One- and two-photon Jaynes–Cummings model: lowest level of a sector

A doublet (σz = ±1, σ₊ = σ₋† = |↑⟩⟨↓|) couples to an untruncated oscillator a. In units of a's quantum,
H = a†a + σz + 0.1(a²σ₊ + a†²σ₋) + (aσ₊ + a†σ₋).
Enclose the lowest energy E among the states that H connects to |1,↓⟩ (one quantum).

Bounds are rounded outwards (lower ones down, upper ones up). Gaps, misses and percentage errors come from the printed numbers.

a²σ₊ annihilates |1,↓⟩, and aσ₊ and a†²σ₋ alternately generate |1,↓⟩, |0,↑⟩, |2,↓⟩, |1,↑⟩, |3,↓⟩, …. In this chain d(n) = ⟨n|H|n⟩ and β(n) = ⟨n−1|H|n⟩², counting sites from 0.
|j+1,↓⟩: d(2j) = (j+1) − 1 = j, β(2j) = 0.01j(j+1).
|j,↑⟩: d(2j+1) = j + 1, β(2j+1) = j+1.
Thus d = 0, 1, 1, 2, 2, 3, 3, 4, … and β = 0, 1, 0.02, 2, 0.06, 3, 0.12, 4, ….

For any weight q > 0, a link can lower the energy by at most qψ(n)² + (β/q)ψ(n−1)², by a completed square. So H ≥ diag R, with R(n) = d(n) − q(n) − β(n+1)/q(n+1) and q(0) = 0. The weights q(2j) = 0.1(j+1) and q(2j+1) = 0.8(j+1) give, for n ≥ 1,
R(2j) = j − 0.1(j+1) − 1.25 = 0.9j − 1.35,
R(2j+1) = j + 1 − 0.8(j+1) − 0.1(j+1) = 0.1j + 0.1.
So R = −1.25, 0.1, −0.45, 0.2, 0.45, … and E ≥ R(0) = −1.25.

Now keep sites 0 to 3 exact. For the tail, q(2j) = 0.16(j+1) and q(2j+1) = 0.8(j+1) give, for n ≥ 1,
R(2j) = j − 0.16(j+1) − 1.25 = 0.84j − 1.41,
R(2j+1) = j + 1 − 0.8(j+1) − 0.0625(j+1) = 0.1375j + 0.1375.
Beyond site 3, R(n) ≥ R(4) = 0.27 ≥ x = −0.626, so there the pivots of H − x, eliminated inwards by p(n) = d(n) − x − β(n+1)/p(n+1), are at least q(n). From q(4) = 0.48, rounding down:
p(3): 2.626 − 0.06/0.48 → 2.501
p(2): 1.626 − 2/2.501 → 0.826
p(1): 1.626 − 0.02/0.826 → 1.601
p(0): 0.626 − 1/1.601 → 0.001
All are positive, so E ≥ −0.626. The state ψ = (20, −12, 2, −1) has Σψ² = 549 and Σdψ² = 144 + 4 + 2 = 150, and the links subtract 2(240√1 + 24√0.02 + 2√2) ≥ 492.44, so ⟨H⟩ ≤ (150 − 492.44)/549 ≤ −0.623.

The coupling lowers the level by S = d(0) − E ≈ 0.625. Each row is a separate certificate, whose pivots keep more digits than the worked ones.
last site kept | lower (pivots) | upper (chain cut there) | gap/S | time
1 | −0.636 | −0.618 | 0.029 | 4 ms
2 | −0.633 | −0.621 | 0.019 | 3 ms
3 | −0.62479 | −0.62449 | 4.8e-4 | 3 ms
4 | −0.624590 | −0.624542 | 7.7e-5 | 3 ms
6 | −0.62456659 | −0.62456640 | 3.0e-7 | 3 ms
7 | −0.6245665184 | −0.6245665104 | 1.3e-8 | 3 ms

The bound −1.25 misses by 100% of S, of which 61% is ⟨R⟩ − R(0) and 39% the dropped squares. Uncertified, ⟨a†a⟩ ≈ 0.730 and ⟨σz⟩ ≈ −0.440.

Second-order perturbation theory about site 0 gives 0 − 1/1 ≈ −1.000, which is too low by 60% of S. Fourth order adds (1/1²)(1/1 − 0.02/1) ≈ 0.980, and the sum, −0.020, is too high by 97% of S.

With the couplings scaled by λ, new round weights, and the miss and S taken from each row's upper bound:
λ | bound from the least R | E | its miss/S
0.25 | −0.1000 | [−0.0591, −0.0590] | 69%
0.5 | −0.313 | [−0.208, −0.207] | 51%
1.5 | −2.50 | [−1.11, −1.10] | 127%
2 | −5.00 | [−1.67, −1.66] | 201%
3 | −10.80 | [−3.58, −3.57] | 203%